Ground-state bootstrap of a loop of three Josephson junctions

Superconducting islands 1 and 2 and the ground, 0, are joined by the junctions 1–0, 1–2 (flux phase π/2) and 2–0. A junction of the default area, 1, has capacitance C and Josephson energy 15, in units of e²/2C. A further capacitance C joins each of 1–0 and 2–0. H = 4nᵀc⁻¹n + V, where c is the capacitance matrix in units of C, nⱼ = −i ∂/∂φⱼ counts Cooper pairs, with no cut-off, and
  V = −15 cos φ₁ − 15 cos φ₂ + 15 sin(φ₁ − φ₂).
Bound the ground energy E₀ on both sides.

Bounds, including derived ones, are rounded outwards (lower ones down, upper ones up). Gaps and growth factors come from the printed numbers, and keep two significant digits.

Here c = [3, −1; −1, 3], so the charging energy is 1.5n₁² + n₁n₂ + 1.5n₂². The ground state is invariant under (φ₁, φ₂) → (−φ₂, −φ₁). For an angle θ, write i[H, θ] = 2κm with [θ, m] = i, and V′ = i[m, V]. The stationarity of m sin tθ is the recursion 2κt⟨m cos tθ m⟩ = ⟨V′ sin tθ⟩ − ½κt³⟨cos tθ⟩. For instance, at t = 1:
  θ = φ₁: κ = 1.5, m = (3n₁ + n₂)/3, V′ = 15 sin φ₁ + 5 sin φ₂ + 10 cos(φ₁ − φ₂)
    ⟨m cos θ m⟩ = (30 − 3⟨cos φ₁⟩ + 20⟨sin φ₂⟩ − 30⟨cos 2φ₁⟩ − 10⟨cos(φ₁ + φ₂)⟩ + 10⟨cos(φ₁ − φ₂)⟩ + 20⟨sin(2φ₁ − φ₂)⟩)/12
  θ = φ₁ − φ₂: κ = 2, m = 0.5n₁ − 0.5n₂, V′ = 7.5 sin φ₁ − 7.5 sin φ₂ + 15 cos(φ₁ − φ₂)
    ⟨m cos θ m⟩ = (15⟨cos φ₁⟩ + 15⟨cos φ₂⟩ − 4⟨cos(φ₁ − φ₂)⟩ − 15⟨cos(2φ₁ − φ₂)⟩ − 15⟨cos(φ₁ − 2φ₂)⟩ + 30⟨sin(2φ₁ − 2φ₂)⟩)/16

For a real periodic F, H is the local energy ε = (H exp F)/exp F plus a positive form in the operators ∂ⱼ − ∂ⱼF. Take
  F = 1.6 cos φ₁ + 1.6 cos φ₂ − 1.6 sin(φ₁ − φ₂)
  ∂₁F = −1.6 sin φ₁ − 1.6 cos(φ₁ − φ₂)
  ∂₂F = −1.6 sin φ₂ + 1.6 cos(φ₁ − φ₂)
  ε = −6.4 − 12.6 cos φ₁ + 2.56 sin φ₁ − 12.6 cos φ₂ − 2.56 sin φ₂ + 1.92 cos 2φ₁ + 1.28 cos(φ₁ + φ₂) − 1.28 cos(φ₁ − φ₂) + 11.8 sin(φ₁ − φ₂) + 1.92 cos 2φ₂ − 2.56 sin(2φ₁ − φ₂) − 2.56 sin(φ₁ − 2φ₂) − 2.56 cos(2φ₁ − 2φ₂)
A sum of squares proves ε ≥ −32.5, so E₀ ≥ −32.5. With more harmonics,
  F = 1.81 cos φ₁ − 0.31 sin φ₁ + 1.78 cos φ₂ + 0.29 sin φ₂ − 1.64 sin(φ₁ − φ₂) − 0.01 sin(φ₁ − 2φ₂) + 0.1 cos(2φ₁ − 2φ₂)
  ε = −7.6984 − 12.7606 cos φ₁ + 2.4482 sin φ₁ − 12.8876 cos φ₂ − 2.5334 sin φ₂ + 2.385 cos 2φ₁ − 0.84165 sin 2φ₁ + 1.65585 cos(φ₁ + φ₂) − 0.01345 sin(φ₁ + φ₂) − 1.5732 cos(φ₁ − φ₂) + 11.64685 sin(φ₁ − φ₂) + 2.311675 cos 2φ₂ + 0.76525 sin 2φ₂ − 0.8644 cos(2φ₁ − φ₂) − 3.0264 sin(2φ₁ − φ₂) − 0.8376 cos(φ₁ − 2φ₂) − 3.0362 sin(φ₁ − 2φ₂) − 1.89115 cos(2φ₁ − 2φ₂) − 0.00905 sin(2φ₁ − 2φ₂) − 0.00725 cos(φ₁ − 3φ₂) − 0.0445 sin(φ₁ − 3φ₂) + 0.362 cos(3φ₁ − 2φ₂) − 0.062 sin(3φ₁ − 2φ₂) + 0.3068 cos(2φ₁ − 3φ₂) − 0.058 sin(2φ₁ − 3φ₂) − 0.656 sin(3φ₁ − 3φ₂) − 0.000275 cos(2φ₁ − 4φ₂) − 0.006 sin(3φ₁ − 4φ₂) + 0.04 cos(4φ₁ − 4φ₂)
Now ε ≥ −31.58, so E₀ ≥ −31.58.

At level L, an operator O combines products of up to L of V's exponentials, and of up to L − 1 with one nⱼ. Every state has ⟨O†O⟩ ≥ 0, and the ground state is stationary and has ⟨O†[H, O]⟩ ≥ 0 too. The least and greatest ⟨H⟩ that they allow bound E₀, by exactly checked semidefinite duals. The gap is from the lower bound to the best trial energy, relative to the zero-point energy, E₀ − min V ≈ 7.80.

L | operators | lower, from ⟨O†O⟩ alone | lower | upper | gap | seconds
1 | 9 | −31.51 | −31.48 | none | 0.039 | 0.09
2 | 33 | −31.1774 | −31.17421 | −30.85 | 4.5×10⁻⁵ | 0.4
3 | 75 | −31.173955 | −31.1738599 | −31.17321 | 1.7×10⁻⁷ | 5

Trial states give E₀ ≤ −30.44 (a product state) and E₀ ≤ −31.1738586 (all |nⱼ| ≤ 15). With constraints left out at level 2:

restriction | lower | distance from the best trial energy grows by
only multiples of one term's angle | −31.17473 | ×2.5
⟨O†[H, O]⟩ ≥ 0 only at level 1, stationarity kept | −31.1770 | ×8.9
no product of two exponentials | −31.1813 | ×21
no new operator uses φ₁ or φ₂ | −31.29 | ×330
no new operator uses φ₁ − φ₂ | −31.1754 | ×4.4

The constraints bound other means too. The last two columns are uncertified.

mean of | certified at level 2, with ⟨H⟩ ≤ the trial energy | an optimum of ⟨O†O⟩ ≥ 0 at level 1 | product state
cos φ₁ | [0.78275, 0.78278] | 0.78 | 0.80
sin(φ₁ − φ₂) | [−0.76508, −0.76503] | −0.77 | −0.71
n₁² | [1.46514, 1.46557] | 1.34 | 1.37
n₁n₂ | [−0.61134, −0.61100] | −0.55 | 0 within 10⁻⁴
cos(φ₁ − φ₂) | [0.44761, 0.44765] | 0.45 | 0.44

O = −0.8 cos φ₁ − sin φ₁ + 0.8 cos φ₂ − sin φ₂ has zero mean, ⟨O[H, O]⟩ ≤ 5.313 and ⟨O²⟩ ≥ 0.769, so E₁ − E₀ ≤ 6.909 (diagonalization gives 6.801). With a flux phase of 0 on junction 1–2 instead, level 2 and a trial state put E₀ in [−36.59630, −36.59577], lower by at least 5.42. With a flux phase of π on junction 1–2 instead, level 2 and a trial state put E₀ in [−16.819, −16.772], higher by at least 14.3. The harmonic approximation min V + ½Σω, with min V ≈ −38.971 and ω ≈ 7.21, 8.83, gives −30.951, which is provably too high.